# Decoupling the two spins with squares of Cholesky vectors: one Si=N bond of the molecule C[SiH]=NN with its N3–N4 bond stretched to 2.75 Å

The molecule CH₆N₂Si (SMILES C[SiH]=NN, with its heavy atoms numbered from the left), with its N3–N4 bond stretched from 1.41 to 2.75 Å. Bond lengths in Å: Si–N3 1.61. We keep 4 electrons in 4 localized RHF/cc-pVDZ orbitals, and freeze the other 36. Filled in the mean field: 1 = σ(Si–N3), 2 = π(Si–N3). Empty: 3 = π*(Si–N3), 4 = σ*(Si–N3). The exchange integrals (pq|pq) listed below are rounded up, to keep the repulsion positive.

H = Σ h_pq E_pq + ½ Σ (pq|rs) (E_pq E_rs − δ_qr E_ps), where E_pq = a†_p↑ a_q↑ + a†_p↓ a_q↓. It is defined by these rounded integrals, in millihartree, with h_pq = h_qp and (pq|rs) = (qp|rs) = (rs|pq). Any others are zero.
h11 = −2568, h22 = −1848, h33 = −1309, h44 = −1279, h12 = −2, h13 = −4, h14 = 292, h23 = 305, h24 = 3, h34 = 7
(11|11) = 735, (11|22) = 527, (11|33) = 409, (11|44) = 527, (22|22) = 492, (22|33) = 383, (22|44) = 417, (33|33) = 373, (33|44) = 369, (44|44) = 438
(12|12) = 71, (13|13) = 19, (14|14) = 113, (23|23) = 108, (24|24) = 26, (34|34) = 27
(11|12) = 1, (11|13) = 2, (11|14) = −125, (11|23) = −103, (11|24) = −1, (11|34) = −2, (22|12) = 1, (22|14) = −86, (22|23) = −112, (22|24) = −1, (22|34) = −2, (33|12) = −1, (33|14) = −28, (33|23) = −28, (33|24) = −1, (33|34) = −1, (44|13) = 1, (44|14) = −65, (44|23) = −51, (44|24) = −1, (44|34) = −2
(12|13) = −14, (12|14) = −1, (12|23) = −2, (12|24) = −4, (12|34) = 36, (13|14) = −1, (13|23) = −1, (13|24) = 20, (13|34) = −2, (14|23) = 82, (14|34) = 1, (23|24) = −1, (23|34) = 1, (24|34) = 4

Proved bounds are rounded outwards, and the gaps between them come from the printed numbers. Means, estimates and other approximate numbers below are rounded one at a time, so a list of them can miss its exact total in the last digit, and one that shows as zero may just be small. The bounds and gains that are used to compare choices come from unrounded coefficients, so a proof with rounded ones can differ from them. Choices that are combined are tuned again together, so their gains do not simply add.

The aim is to bound the lowest energy E of 4 electrons from below. Every level has a state with two electrons of each spin. One spin then has 6 states, against 36 for both together. So the plan is to pay for the repulsion between opposite spins with squares, and to solve what is left for each spin exactly.

## A trial state

H is small enough to diagonalize numerically, so we use the ground state and its energy to choose a short trial state, allowing up to seven configurations and 26 determinants in all. For an upper bound, mix these configurations, where |2↑↓0⟩ means a†_1↑ a†_1↓ a†_2↑ a†_3↓ acting on the vacuum, and so on:
φ1 = |2200⟩
φ2 = |2020⟩
φ3 = |↑↑↓↓⟩ − 2|↑↓↑↓⟩ + |↑↓↓↑⟩ + |↓↑↑↓⟩ − 2|↓↑↓↑⟩ + |↓↓↑↑⟩
φ4 = |0202⟩
φ5 = |2↑↓0⟩ − |2↓↑0⟩
φ6 = |↑02↓⟩ − |↓02↑⟩
φ7 = |2002⟩
The determinant |2200⟩ has the energy −2·2568 − 2·1848 + 735 + 492 + 4·527 − 2·71 = −5639. By the Slater–Condon rules, the lower triangle of ⟨φi|H + 5639|φj⟩ is
φ1: 0
φ2: 108, 591
φ3: 492, 276, 16578
φ4: 113, 0, 276, 1931
φ5: 2, 170, 342, 0, 708
φ6: 0, 226, 714, 0, 288, 3394
φ7: 26, 27, −216, 71, 8, 4, 1000
Take ψ = 200 φ1 − 35 φ2 − 5 φ3 − 11 φ4 + 8 φ5 + 3 φ6 − 5 φ7. Then ⟨ψ|H + 5639|ψ⟩ = −1610822 and ⟨ψ|ψ⟩ = 41817, so E ≤ −5639 − 1610822/41817 ≤ −5677.5.

## The repulsion between the spins

For one spin, let δn1 be the occupation of orbital 1 less its value in φ1, let T12 = a†_1 a_2 + a†_2 a_1, and so on, and let X_pq be δn_p for p = q and T_pq for p < q. Then
H = −2281 + H↑ + H↓ + C, with C = Σ (pq|rs) X_pq↑ X_rs↓.
Here H↑ has all the terms that act only on up electrons, along with the mean field of the down electrons in φ1, and likewise H↓. Eliminate δn4, since the δn add up to zero, and factorize C by Cholesky's method, each time taking the largest remaining diagonal element among the T that excite φ1. With the vectors rounded, and their weights lowered to keep the rest positive,
C = 112 L1↑ L1↓ + 47 L2↑ L2↓ + 25 L3↑ L3↓ + 4 L4↑ L4↓ + C′
L1 = T14 − 0.53 δn1 − 0.19 δn2 + 0.33 δn3 − 0.01 T12 − 0.01 T13 + 0.73 T23 + 0.01 T34
L2 = T23 − 0.18 δn1 − 0.94 δn2 − 0.08 δn3 − 0.02 T12 − 0.02 T24
L3 = T24 − 0.01 δn1 − 0.03 δn2 − 0.15 T12 + 0.77 T13 + 0.15 T34
L4 = T13 + 0.14 δn1 − 0.15 δn2 − 0.15 δn3 − 2.67 T12 + 0.03 T14 − 0.04 T23 + 0.18 T24 − 1.17 T34
Exact elimination shows that the matrix of C′ is positive too, so C′ is a sum of more such terms.

## The plain squares

The square (L↑ + L↓)² shows that L↑ L↓ ≥ −½ L↑² − ½ L↓². Using this for every term cancels the repulsion within each spin too, and leaves each spin the one-electron operator
F = −1812 − 513 δn1 − 158.5 δn2 + 11.5 δn3 + 307 δn4 + 1.5 T12 − 0.5 T13 − 32 T14 − 50 T23 + 1.5 T34
Its lowest eigenvalue, rounded down and checked in exact arithmetic, gives Onsager's bound, E ≥ −2281 − 2·1826.9 = −5934.8, which is about 257.3 below the upper bound. In φ1, each T_ia from a filled to an empty orbital has ⟨T_ia²⟩ = 1, so these squares have the mean Σ (ia|ia) = 19 + 113 + 108 + 26 = 266.

## Squares that nearly vanish

Let A be the anti-Hermitian partner of L, with a†_i a_a − a†_a a_i in place of each such T_ia, and no other terms. Then L + A annihilates φ1. For any w > 0 and any y,
w |L↑ + y A↑ + L↓/4w|² = ½ L↑ L↓ + w |L↑ + y A↑|² + L↓²/16w,
where |B|² = B†B, and the same square with the spins exchanged pays for the other half. The plain square has w = ¼ and y = 0. With y near 1, a larger w lowers φ1 less, but lowers the state that L excites more. Suppose that L has the weight K, and that the state excited by its first T lies Δ above φ1 in F. If nothing else mattered, the best values would be w = √(Δ² + K²)/4K and y = Δ/√(Δ² + K²), and would raise the bound by K + Δ − √(Δ² + K²).

That estimate takes each vector alone, and ignores all other states and terms. The last column is what each really adds to those above it, with every w and y tuned (computed, not proved).

| vector | K | Δ | estimated w | estimated gain | computed gain |
| --- | --- | --- | --- | --- | --- |
| L1 | 112 | 820 | 1.8 | 104.4 | 113.6 |
| L2 | 47 | 170 | 0.9 | 40.6 | 22.9 |
| L3 | 25 | 465.5 | 4.7 | 24.3 | 34.5 |
| L4 | 4 | 524.5 | 32.8 | 4.0 | 13.4 |

Treat L1, L2, L3 and L4, and keep the plain squares for the rest. Each spin is then left with the matrix F − Σ K (w |L + y A|² + L²/16w − ½ L²). Rounding can spoil the best w and y, so for a proof we tune them three times, with different safety margins, and keep the best rounded set.
Tuning gives (w, y) = (0.39, 0.87) for L1, (w, y) = (0.31, 0.82) for L2, (w, y) = (2.2, 1.1) for L3 and (w, y) = (0.74, 2.43) for L4. With one spin's occupations written in a row, the diagonal elements of its matrix are then about
1100: −1728, 1010: −1715, 0110: −1464, 1001: −1590, 0101: −1088, 0011: −1441
Its lowest eigenvector has a weight of about 0.70 on the mean field, and its lowest eigenvalue is at least −1734.7. So E ≥ −2281 − 2·1734.7 = −5750.4.

The lower bound is at most 72.9 below the upper bound. Evaluating each nonnegative part in ψ shows where that slack lies.

| part | slack |
| --- | --- |
| the squares for L1 | 22.4 |
| the squares for L2 | 10.1 |
| the squares for L3 | 1.6 |
| the squares for L4 | 12.3 |
| the plain squares for the rest of C | 7.5 |
| each spin's matrix, above its lowest eigenvalue | 18.9 |
| rounding of the total and of the rows above | 0.1 |

## Recentring

Each spin can now move away from the mean field without paying for the repulsion between the two spins' displacements. To make it pay, measure each X from a new centre x. Then
C = Σ (pq|rs) [(X↑ − x)_pq (X↓ − x)_rs + x_pq (X↑ + X↓ − x)_rs].
Treat the first term as before, with the same A, and give each spin its own linear term and half of the constant. The best centres are the means of the X in the lowest state, or mixture of states, that results.

In the present eigenvector, the largest means are about −0.30 for δn2, 0.29 for δn3 and 0.91 for T23. A numerical search leads to the centres −0.13 for δn2, 0.13 for δn3, 0.01 for T12, −0.02 for T14 and −0.01 for T34.
Tuning gives (w, y) = (0.51, 0.84) for L1, (w, y) = (0.36, 0.77) for L2, (w, y) = (2.3, 1.06) for L3 and (w, y) = (0.37, 1.13) for L4. With one spin's occupations written in a row, the diagonal elements of its matrix are then about
1100: −1717, 1010: −1705, 0110: −1409, 1001: −1562, 0101: −1099, 0011: −1445
Its lowest eigenvector has a weight of about 0.90 on the mean field, and its lowest eigenvalue is at least −1716.9. So E ≥ −2281 − 2·1716.9 = −5714.8.

The lower bound is at most 37.3 below the upper bound. Evaluating each nonnegative part in ψ shows where that slack lies.

| part | slack |
| --- | --- |
| the squares for L1 | 13.7 |
| the squares for L2 | 7.9 |
| the squares for L3 | 1.2 |
| the squares for L4 | 2.3 |
| the plain squares for the rest of C | 7.9 |
| each spin's matrix, above its lowest eigenvalue | 4.2 |
| rounding of the total and of the rows above | 0.1 |

## Result

So −5714.8 ≤ E ≤ −5677.5 is proved for this Hamiltonian. The window is 37.3 millihartree wide, against the 38.5 by which the upper bound lies below the mean-field determinant. Diagonalizing in floating point gives E ≈ −5678.2, which isn't part of the proof.

# The same method for 4 electrons in 5 orbitals of the molecule B1CC=[SiH]1

The molecule C₂H₅BSi (SMILES B1CC=[SiH]1, with its heavy atoms numbered from the left). Bond lengths in Å: C3–Si 1.82; Si–H9 1.46. We keep 4 electrons in 5 localized RHF/6-31G orbitals, and freeze the other 32. Filled in the mean field: 1 = σ(Si–H9), 2 = σ(C3–Si). Empty: 3 = π*(C3–Si), 4 = σ*(C3–Si), 5 = σ*(Si–H9). The exchange integrals (pq|pq) listed below are rounded up, to keep the repulsion positive.

H = Σ h_pq E_pq + ½ Σ (pq|rs) (E_pq E_rs − δ_qr E_ps), where E_pq = a†_p↑ a_q↑ + a†_p↓ a_q↓. It is defined by these rounded integrals, in millihartree, with h_pq = h_qp and (pq|rs) = (qp|rs) = (rs|pq). Any others are zero.
h11 = −1683, h22 = −1682, h33 = −1131, h44 = −997, h55 = −1003, h12 = −59, h13 = 15, h14 = 53, h15 = −1, h23 = 1, h25 = −28, h34 = −14, h35 = −7, h45 = 114
(11|11) = 559, (11|22) = 267, (11|33) = 290, (11|44) = 301, (11|55) = 526, (22|22) = 576, (22|33) = 359, (22|44) = 457, (22|55) = 285, (33|33) = 344, (33|44) = 347, (33|55) = 298, (44|44) = 426, (44|55) = 312, (55|55) = 532
(12|12) = 8, (13|13) = 22, (14|14) = 21, (15|15) = 132, (23|23) = 30, (24|24) = 94, (25|25) = 14, (34|34) = 24, (35|35) = 21, (45|45) = 22
(11|13) = −6, (11|14) = 3, (11|15) = −79, (11|23) = −22, (11|24) = −46, (11|25) = 29, (11|35) = 10, (22|12) = 11, (22|13) = −6, (22|14) = −32, (22|15) = 43, (22|23) = 38, (22|24) = 82, (22|25) = −19, (22|34) = 24, (22|35) = −18, (22|45) = −33, (33|12) = 4, (33|13) = 2, (33|14) = −9, (33|15) = 41, (33|23) = 4, (33|24) = 15, (33|25) = −6, (33|34) = 2, (33|35) = −4, (33|45) = −7, (44|12) = 6, (44|13) = 2, (44|14) = −16, (44|15) = 45, (44|23) = 14, (44|24) = 44, (44|25) = −11, (44|34) = 3, (44|35) = −6, (44|45) = −15, (55|12) = −1, (55|13) = −6, (55|15) = −90, (55|23) = −20, (55|24) = −41, (55|25) = 26, (55|34) = 1, (55|35) = 9, (55|45) = 2
(12|13) = −4, (12|14) = −9, (12|15) = 11, (12|23) = −2, (12|24) = −8, (12|25) = 6, (12|34) = 1, (12|35) = −4, (12|45) = −8, (13|15) = 6, (13|23) = 3, (13|24) = 1, (13|25) = −4, (13|34) = −7, (13|35) = 18, (14|15) = −3, (14|23) = −5, (14|24) = −4, (14|25) = −6, (14|34) = 1, (14|35) = 1, (14|45) = 18, (15|23) = −4, (15|24) = −8, (15|25) = −8, (15|35) = −4, (15|45) = −2, (23|24) = 35, (23|25) = −8, (23|34) = 2, (23|35) = −1, (23|45) = −8, (24|25) = −20, (24|34) = 3, (24|35) = −7, (24|45) = −9, (25|34) = −2, (25|35) = −2, (25|45) = −7, (34|35) = −7, (34|45) = −1, (35|45) = 2

The aim is to bound the lowest energy E of 4 electrons from below. Every level has a state with two electrons of each spin. One spin then has 10 states, against 100 for both together.

## A trial state

H is small enough to diagonalize numerically, so we use the ground state and its energy to choose a short trial state, allowing up to seven configurations and 26 determinants in all. For an upper bound, mix these configurations, where |20↑↓0⟩ means a†_1↑ a†_1↓ a†_3↑ a†_4↓ acting on the vacuum, and so on:
φ1 = |22000⟩
φ2 = |02002⟩
φ3 = |20020⟩
φ4 = |20↑↓0⟩ − |20↓↑0⟩
φ5 = |200↑↓⟩ − |200↓↑⟩
φ6 = |20200⟩
φ7 = |02200⟩
The determinant |22000⟩ has the energy −2·1683 − 2·1682 + 559 + 576 + 4·267 − 2·8 = −4543. By the Slater–Condon rules, the lower triangle of ⟨φi|H + 4543|φj⟩ is
φ1: 0
φ2: 132, 1393
φ3: 94, 0, 1330
φ4: 70, 0, −22, 2236
φ5: −40, 0, 204, 0, 3142
φ6: 30, 0, 24, −24, −14, 934
φ7: 22, 21, 0, 0, 0, 8, 1213
Take ψ = 100 φ1 − 9 φ2 − 7 φ3 − 3 φ4 + 2 φ5 − 3 φ6 − 2 φ7. Then ⟨ψ|H + 4543|ψ⟩ = −235087 and ⟨ψ|ψ⟩ = 10169, so E ≤ −4543 − 235087/10169 ≤ −4566.1.

## The repulsion between the spins

For one spin, let δn1 be the occupation of orbital 1 less its value in φ1, let T12 = a†_1 a_2 + a†_2 a_1, and so on, and let X_pq be δn_p for p = q and T_pq for p < q. Then
H = −1669 + H↑ + H↓ + C, with C = Σ (pq|rs) X_pq↑ X_rs↓.
Eliminate δn5, since the δn add up to zero, and factorize C by Cholesky's method, each time taking the largest remaining diagonal element among the T that excite φ1. With the vectors rounded, and their weights lowered to keep the rest positive,
C = 131 L1↑ L1↓ + 92 L2↑ L2↓ + 21 L3↑ L3↓ + 20 L4↑ L4↓ + 16 L5↑ L5↓ + 6 L6↑ L6↓ + C′
L1 = T15 + 0.08 δn1 + 1.01 δn2 + 0.99 δn3 + 1.02 δn4 + 0.08 T12 + 0.05 T13 − 0.02 T14 − 0.03 T23 − 0.06 T24 − 0.06 T25 − 0.03 T35 − 0.02 T45
L2 = T24 − 0.05 δn1 + 1.4 δn2 + 0.68 δn3 + 0.99 δn4 − 0.08 T12 + 0.01 T13 − 0.04 T14 + 0.37 T23 − 0.22 T25 + 0.03 T34 − 0.08 T35 − 0.1 T45
L3 = T13 − 0.02 δn1 − 0.36 δn2 + 0.04 δn3 + 0.02 δn4 − 0.21 T12 + 0.01 T14 − 0.03 T15 + 0.13 T23 + 0.02 T24 − 0.16 T25 − 0.32 T34 + 0.84 T35 + 0.01 T45
L4 = T14 + 0.15 δn1 − 1.16 δn2 − 0.19 δn3 − 0.47 δn4 − 0.43 T12 − 0.02 T15 − 0.18 T23 − 0.02 T24 − 0.33 T25 + 0.06 T34 + 0.02 T35 + 0.85 T45
L5 = T23 + 0.04 δn1 + 0.68 δn2 + 0.24 δn3 + 0.16 δn4 + 0.01 T13 − 0.01 T14 + 0.04 T24 − 0.09 T25 + 0.13 T34 − 0.04 T35 − 0.1 T45
L6 = T25 + 0.58 δn1 − 2.67 δn2 − 1.8 δn3 − 1.89 δn4 + 0.24 T12 − 0.06 T14 − 0.06 T15 − 0.01 T23 − 0.04 T24 − 0.3 T34 − 0.15 T35 − 0.59 T45
Exact elimination shows that the matrix of C′ is positive too, so C′ is a sum of more such terms.

## The plain squares

The square (L↑ + L↓)² shows that L↑ L↓ ≥ −½ L↑² − ½ L↓². Using this for every term cancels the repulsion within each spin too, and leaves each spin the one-electron operator
F = −1593.5 − 402 δn1 − 357 δn2 − 53.5 δn3 + 225.5 δn4 + 258.5 δn5 − 38 T12 − 4.5 T13 + 10 T14 − 9.5 T15 + 13.5 T23 + 16 T24 − 12 T25 + 13 T34 − 24 T35 + 69.5 T45
Its lowest eigenvalue, rounded down and checked in exact arithmetic, gives Onsager's bound, E ≥ −1669 − 2·1595.2 = −4859.4, which is about 293.3 below the upper bound. In φ1, each T_ia from a filled to an empty orbital has ⟨T_ia²⟩ = 1, so these squares have the mean Σ (ia|ia) = 22 + 21 + 132 + 30 + 94 + 14 = 313.

## Squares that nearly vanish

The last column is what each really adds to those above it, with every w and y tuned (computed, not proved).

| vector | K | Δ | estimated w | estimated gain | computed gain |
| --- | --- | --- | --- | --- | --- |
| L1 | 131 | 660.5 | 1.3 | 118.1 | 111.9 |
| L2 | 92 | 582.5 | 1.6 | 84.8 | 96.5 |
| L3 | 21 | 348.5 | 4.2 | 20.4 | 21.2 |
| L4 | 20 | 627.5 | 7.8 | 19.7 | 21.3 |
| L5 | 16 | 303.5 | 4.7 | 15.6 | 12.4 |
| L6 | 6 | 615.5 | 25.6 | 6.0 | 5.2 |

Treat L1, L2, L3, L4, L5 and L6, and keep the plain squares for the rest.
Tuning gives (w, y) = (0.97, 0.97) for L1, (w, y) = (0.85, 0.99) for L2, (w, y) = (0.76, 0.98) for L3, (w, y) = (1.07, 1) for L4, (w, y) = (0.86, 0.98) for L5 and (w, y) = (0.69, 1.02) for L6. With one spin's occupations written in a row, the lowest diagonal elements of its matrix are then about
11000: −1461, 10100: −1358, 01100: −1355, 10010: −1248, 00110: −1242, 10001: −1199, 01001: −1338, 00101: −1289
Its lowest eigenvector has a weight of about 1.00 on the mean field, and its lowest eigenvalue is at least −1461.1. So E ≥ −1669 − 2·1461.1 = −4591.2.

The lower bound is at most 25.1 below the upper bound.

| part | slack |
| --- | --- |
| the squares for L1 | 2.2 |
| the squares for L2 | 3.4 |
| the squares for L3 | 3.2 |
| the squares for L4 | 3.3 |
| the squares for L5 | 1.6 |
| the squares for L6 | 1.4 |
| the plain squares for the rest of C | 5.7 |
| each spin's matrix, above its lowest eigenvalue | 4.3 |

We also tried measuring each X in the squares from a new centre, found by a numerical search. A proof with the new centres raises the bound by only about 0.4, so keep the simpler one.

## Result

So −4591.2 ≤ E ≤ −4566.1 is proved for this Hamiltonian. The window is 25.1 millihartree wide, against the 23.1 by which the upper bound lies below the mean-field determinant. Diagonalizing in floating point gives E ≈ −4567.8, which isn't part of the proof.

# The same method for one B–C π bond and one C=O bond of the molecule B=C=O with its C–O bond stretched to 1.40 Å

The molecule CHBO (SMILES B=C=O), with its C–O bond stretched from 1.18 to 1.40 Å. It lies along z. Bond lengths in Å: B–C 1.39. We keep 6 electrons in 6 localized RHF/def2-SVP orbitals, and freeze the other 14. Filled in the mean field: 1 = σ(C–O), 2 = πy(C–O), 3 = πx(B–C). Empty: 4 = πy*(C–O), 5 = πx*(B–C), 6 = σ*(C–O). The exchange integrals (pq|pq) listed below are rounded up, to keep the repulsion positive.

H = Σ h_pq E_pq + ½ Σ (pq|rs) (E_pq E_rs − δ_qr E_ps), where E_pq = a†_p↑ a_q↑ + a†_p↓ a_q↓. It is defined by these rounded integrals, in millihartree, with h_pq = h_qp and (pq|rs) = (qp|rs) = (rs|pq). Any others are zero.
h11 = −3609, h22 = −2722, h33 = −2149, h44 = −2515, h55 = −1905, h66 = −2529, h16 = 94, h24 = 51, h35 = 453
(11|11) = 809, (11|22) = 574, (11|33) = 356, (11|44) = 547, (11|55) = 384, (11|66) = 724, (22|22) = 540, (22|33) = 305, (22|44) = 496, (22|55) = 322, (22|66) = 552, (33|33) = 443, (33|44) = 387, (33|55) = 429, (33|66) = 369, (44|44) = 557, (44|55) = 395, (44|66) = 555, (55|55) = 444, (55|66) = 395, (66|66) = 701
(12|12) = 59, (13|13) = 14, (14|14) = 27, (15|15) = 19, (16|16) = 190, (23|23) = 6, (24|24) = 160, (25|25) = 6, (26|26) = 31, (34|34) = 13, (35|35) = 121, (36|36) = 17, (45|45) = 13, (46|46) = 44, (56|56) = 28
(11|16) = −72, (11|24) = −55, (11|35) = −130, (22|16) = −80, (22|24) = −95, (22|35) = −85, (33|16) = 72, (33|24) = 82, (33|35) = −43, (44|16) = 15, (44|24) = 18, (44|35) = −117, (55|16) = 65, (55|24) = 66, (55|35) = −36, (66|16) = −56, (66|24) = −44, (66|35) = −130
(12|14) = 1, (12|26) = −7, (12|46) = 43, (13|15) = −15, (13|36) = 14, (13|56) = −18, (14|26) = 27, (14|46) = 12, (15|36) = −16, (15|56) = 19, (16|24) = 135, (16|35) = −37, (23|25) = −4, (23|34) = 8, (23|45) = −7, (24|35) = −28, (25|34) = −7, (25|45) = 6, (26|46) = 4, (34|45) = −12, (36|56) = −19

The aim is to bound the lowest energy E of 6 electrons from below. Every level has a state with three electrons of each spin. One spin then has 20 states, against 400 for both together.

## A trial state

H is small enough to diagonalize numerically, so we use the ground state and its energy to choose a short trial state, allowing up to seven configurations and 26 determinants in all. For an upper bound, mix these configurations, where |↑↓2↑0↓⟩ means a†_1↑ a†_2↓ a†_3↑ a†_3↓ a†_4↑ a†_6↓ acting on the vacuum, and so on:
φ1 = |222000⟩
φ2 = |202200⟩
φ3 = |↑↑2↓0↓⟩ − 2|↑↓2↑0↓⟩ + |↑↓2↓0↑⟩ + |↓↑2↑0↓⟩ − 2|↓↑2↓0↑⟩ + |↓↓2↑0↑⟩
φ4 = |220020⟩
φ5 = |022002⟩
φ6 = |2↑2↓00⟩ − |2↓2↑00⟩
φ7 = |002202⟩
The determinant |222000⟩ has the energy −2·3609 − 2·2722 − 2·2149 + 809 + 540 + 443 + 4·574 + 4·356 + 4·305 − 2·59 − 2·14 − 2·6 = −10386. By the Slater–Condon rules, the lower triangle of ⟨φi|H + 10386|φj⟩ is
φ1: 0
φ2: 160, 701
φ3: 810, 552, 18678
φ4: 121, 0, 0, 659
φ5: 190, 0, 552, 0, 2066
φ6: 2, 228, 564, 0, 0, 916
φ7: 0, 190, 810, 0, 160, 0, 2797
Take ψ = 200 φ1 − 40 φ2 − 7 φ3 − 32 φ4 − 16 φ5 + 11 φ6 + 6 φ7. Then ⟨ψ|H + 10386|ψ⟩ = −4176626 and ⟨ψ|ψ⟩ = 43746, so E ≤ −10386 − 4176626/43746 ≤ −10481.4.

## The repulsion between the spins

For one spin, let δn1 be the occupation of orbital 1 less its value in φ1, let T12 = a†_1 a_2 + a†_2 a_1, and so on, and let X_pq be δn_p for p = q and T_pq for p < q. Then
H = −4262 + H↑ + H↓ + C, with C = Σ (pq|rs) X_pq↑ X_rs↓.
Eliminate δn6, since the δn add up to zero, and factorize C by Cholesky's method, each time taking the largest remaining diagonal element among the T that excite φ1. Stop at a limit of seven vectors. With the vectors rounded, and their weights lowered to keep the rest positive,
C = 188 L1↑ L1↓ + 113 L2↑ L2↓ + 64 L3↑ L3↓ + 30 L4↑ L4↓ + 18 L5↑ L5↓ + 12 L6↑ L6↓ + 4 L7↑ L7↓ + C′
L1 = T16 − 0.08 δn1 − 0.13 δn2 + 0.67 δn3 + 0.37 δn4 + 0.64 δn5 + 0.71 T24 − 0.19 T35
L2 = T35 − 0.03 δn1 + 0.35 δn2 + 0.97 δn3 + 0.23 δn4 + 1.02 δn5 − 0.01 T16 − 0.02 T24
L3 = T24 − 0.01 δn1 − 0.5 δn2 + 0.59 δn3 + 0.2 δn4 + 0.41 δn5 + 0.02 T16 − 0.01 T35
L4 = T26 − 0.23 T12 + 0.87 T14 + 0.13 T46
L5 = T15 − 0.79 T13 − 0.84 T36 + T56
L6 = T34 + 0.62 T23 − 0.54 T25 − 0.92 T45
L7 = T36 + 0.48 T13 − 0.2 T15 − 0.9 T56
Exact elimination shows that the matrix of C′ is positive too, so C′ is a sum of more such terms.

## The plain squares

The square (L↑ + L↓)² shows that L↑ L↓ ≥ −½ L↑² − ½ L↓². Using this for every term cancels the repulsion within each spin too, and leaves each spin the one-electron operator
F = −3354 − 690 δn1 − 285 δn2 − 248 δn3 − 62 δn4 + 49.5 δn5 + 255.5 δn6 − 21 T16 − 56 T24 + 1.5 T35
Its lowest eigenvalue, rounded down and checked in exact arithmetic, gives Onsager's bound, E ≥ −4262 − 2·3367.8 = −10997.6, which is about 516.2 below the upper bound. In φ1, each T_ia from a filled to an empty orbital has ⟨T_ia²⟩ = 1, so these squares have the mean Σ (ia|ia) = 27 + 19 + 190 + 160 + 6 + 31 + 13 + 121 + 17 = 584.

## Squares that nearly vanish

The last column is what each really adds to those above it, with every w and y tuned (computed, not proved).

| vector | K | Δ | estimated w | estimated gain | computed gain |
| --- | --- | --- | --- | --- | --- |
| L1 | 188 | 945.5 | 1.3 | 169.5 | 183.9 |
| L2 | 113 | 297.5 | 0.7 | 92.3 | 82.2 |
| L3 | 64 | 223 | 0.9 | 55.0 | 26.8 |
| L4 | 30 | 540.5 | 4.5 | 29.2 | 47.5 |
| L5 | 18 | 739.5 | 10.3 | 17.8 | 26.5 |
| L6 | 12 | 186 | 3.9 | 11.6 | 7.7 |
| L7 | 4 | 503.5 | 31.5 | 4.0 | 4.4 |

Treat L1, L2, L3, L4, L5, L6 and L7, and keep the plain squares for the rest.
Tuning gives (w, y) = (0.36, 0.79) for L1, (w, y) = (0.54, 0.89) for L2, (w, y) = (0.29, 0.66) for L3, (w, y) = (1.71, 1.16) for L4, (w, y) = (1.43, 1) for L5, (w, y) = (0.63, 0.99) for L6 and (w, y) = (1.76, 1.13) for L7. With one spin's occupations written in a row, the lowest diagonal elements of its matrix are then about
111000: −3161, 110100: −3139, 101100: −3131, 110010: −3148, 100110: −3137, 101001: −2999, 100101: −3137, 100011: −3035
Its lowest eigenvector has a weight of about 0.68 on the mean field, and its lowest eigenvalue is at least −3178.3. So E ≥ −4262 − 2·3178.3 = −10618.6.

The lower bound is at most 137.2 below the upper bound.

| part | slack |
| --- | --- |
| the squares for L1 | 36.8 |
| the squares for L2 | 4.9 |
| the squares for L3 | 16.4 |
| the squares for L4 | 3.6 |
| the squares for L5 | 5.8 |
| the squares for L6 | 4.3 |
| the squares for L7 | 1.1 |
| the plain squares for the rest of C | 19.3 |
| each spin's matrix, above its lowest eigenvalue | 44.9 |
| rounding of the total and of the rows above | 0.1 |

## Recentring

Each spin can now move away from the mean field without paying for the repulsion between the two spins' displacements. To make it pay, measure each X from a new centre x.

In the present eigenvector, the largest means are about −0.31 for δn2, 0.31 for δn4 and 0.89 for T24. A numerical search leads to the centres −0.16 for δn2, −0.06 for δn3, 0.17 for δn4, 0.06 for δn5, −0.01 for δn6, −0.03 for T16 and 0.04 for T35.
Tuning gives (w, y) = (0.45, 0.75) for L1, (w, y) = (0.52, 0.88) for L2, (w, y) = (0.33, 0.63) for L3, (w, y) = (1.77, 1.03) for L4, (w, y) = (1.2, 1.03) for L5, (w, y) = (0.75, 1.16) for L6 and (w, y) = (1.25, 1.03) for L7. With one spin's occupations written in a row, the lowest diagonal elements of its matrix are then about
111000: −3154, 110100: −3154, 101100: −3130, 110010: −3124, 100110: −3130, 101001: −2966, 100101: −3121, 100011: −2977
Its lowest eigenvector has a weight of about 0.98 on the mean field, and its lowest eigenvalue is at least −3155.2. So E ≥ −4262 − 2·3155.2 = −10572.4.

The lower bound is at most 91.0 below the upper bound.

| part | slack |
| --- | --- |
| the squares for L1 | 25.8 |
| the squares for L2 | 5.9 |
| the squares for L3 | 13.5 |
| the squares for L4 | 2.7 |
| the squares for L5 | 5.8 |
| the squares for L6 | 4.7 |
| the squares for L7 | 0.8 |
| the plain squares for the rest of C | 19.8 |
| each spin's matrix, above its lowest eigenvalue | 11.9 |
| rounding of the total and of the rows above | 0.1 |

## Result

So −10572.4 ≤ E ≤ −10481.4 is proved for this Hamiltonian. The window is 91.0 millihartree wide, against the 95.4 by which the upper bound lies below the mean-field determinant. Diagonalizing in floating point gives E ≈ −10491.3, which isn't part of the proof.